Glauber dynamics of the Ising antiferromagnet in a field on the star lattice 3.12.12

Every site of the star lattice 3.12.12 (each site has 2 triangle bonds and 1 linking bond) has a spin + or −. A configuration's weight has a factor 5/6 per triangle bond with equal spins, 1/4 per linking bond with equal spins and 5 per +. At rate 1 each site is redrawn given the rest. Bound the generator's least nonzero decay rate Δ, for all large periodic systems whose sides are multiples of 6 cells.

All bounds and ranges are rounded outwards (lower limits down, upper ones up). The percentage width comes from the printed bounds.

Dobrushin's bound. A one-site difference between two coupled copies heals at rate 1. It spreads to a neighbour no faster than its influence, the total variation by which it changes that neighbour's law. So Δ ≥ 1 − Σ influence. Throughout, outside neighbours are treated as independent, even if shared or adjacent, which only adds cases. A site's law, as one neighbour (the partner) changes, with one row for each value of its odds:
other neighbours | odds +:− without the partner | P(+) if the partner is +, − | influence (decimals rounded up)
triangle bond:
triangle +, linking + | 25:24 | 125/269, 5/9 | 220/2421
triangle +, linking − | 50:3 | 125/134, 20/21 | 55/2814
triangle −, linking + | 3:2 | 5/9, 9/14 | 11/126
triangle −, linking − | 24:1 | 20/21, 144/149 | 44/3129
linking bond:
triangle ++ | 125:36 | 125/269, 125/134 | 0.4682
triangle +− | 5:1 | 5/9, 20/21 | 25/63
triangle −− | 36:5 | 9/14, 144/149 | 675/2086
With the largest influences rounded up, 1 − (2·0.0909 + 1·0.4682) gives Δ ≥ 7/20.

Pairs. Minus the generator is a sum H of projectors hₓ = 1 − (conditional average over site x), which commute unless adjacent, so H² ≥ H + Σ{h,h′} over bonds. Also {h,h′} ≥ −c(h + h′), with c the two sites' maximal correlation given the rest. The largest distinct values:
bond | their odds without each other | joint weights | c²
triangle | 25:24, 25:24 | [[625,720], [720,576]] | 158400²/(1345·1296·1345·1296) = 0.00826
linking | 125:36, 125:36 | [[15625,18000], [18000,1296]] | 0.2192
So the largest c on each bond equals the largest influence, and this gains nothing on Dobrushin.

The coefficient of h may depend on the other sites, which h leaves alone. An exact check shows {h,h′} + ah + a′h′ ≥ 0 with these a, listed by the site's odds without its partner, for partner +, −:
linking bond: 125:36 → 0.46, 0.54; 5:1 → 0.39, 0.52; 36:5 → 0.32, 0.52
triangle bond: 25:24 → 0.06, 0.13; 50:3 → 0.02, 0.05; 3:2 → 0.07, 0.13; 24:1 → 0.02, 0.04
Over its bonds, a site's a add up to 0.46 + 2·0.06 = 0.58 amid triangle ++, linking +; 0.54 + 2·0.02 = 0.58 amid triangle ++, linking −; 0.39 + 0.13 + 0.07 = 0.59 amid triangle +−, linking +; 0.52 + 0.05 + 0.02 = 0.59 amid triangle +−, linking −; 0.32 + 2·0.13 = 0.58 amid triangle −−, linking +; 0.52 + 2·0.04 = 0.6 amid triangle −−, linking −. The largest possible sum is 0.6, so Δ ≥ 0.4.

Clusters. A semidefinite program shares the products in H² among the bonds and the connected sets of k sites, so that each set's Σb{h,h′} + Σah is ≥ 0 for every boundary. Then Δ ≥ 1 − Σa, summed over the sets that contain a site.
k | shapes | boundary cases | Δ ≥ (each a constant) | Δ ≥ (each a depends on the neighbours) | unknowns in the latter | seconds
2 | 2 | 16 | 0.350 | 0.427 | 14 | 0.02
3 | 2 | 44 | 0.445 | 0.486 | 46 | 0.07
4 | 3 | 82 | 0.472 | 0.499 | 76 | 0.4
5 | 3 | 148 | 0.478 | 0.504 | 125 | 5
Without the positive products of non-neighbours, k = 5 gives 0.497.

Upper bound. Δ ≤ ⟨H²⟩/⟨H⟩ for any test function. Take Σεₓuₓ, with u = 1, −1 on +, − and ε having phases in multiples of π/3 whose differences have mean cosine −1/2 on triangle bonds and −1 on linking bonds (averaging over the pattern's symmetric images gives every such bond that mean). With dₓ = hₓuₓ, the ratio is 1 + 2Σ_bonds Re(ε*ε′)⟨dd′⟩/Σ_sites |ε|²⟨d²⟩. Each average lies between its extremes over all boundary conditions of a surrounding patch:
patch | ⟨d²⟩ | ⟨dd′⟩ triangle | ⟨dd′⟩ linking | Δ ≤
6 sites (0.01 s) | 0.675 to 0.804 | 0.0413 to 0.0581 | 0.287 to 0.333 | 0.592
10 sites (0.01 s) | 0.684 to 0.742 | 0.0422 to 0.0494 | 0.297 to 0.305 | 0.543
14 sites (0.02 s) | 0.719 to 0.73 | 0.0445 to 0.0486 | 0.299 to 0.305 | 0.530
20 sites (0.5 s) | 0.72 to 0.726 | 0.0466 to 0.0476 | 0.301 to 0.304 | 0.522
Per cell, the last is 1 + (−6·0.0466 − 6·0.301)/(6·0.726). So 0.504 ≤ Δ ≤ 0.522, a width of 3.4% of the upper bound.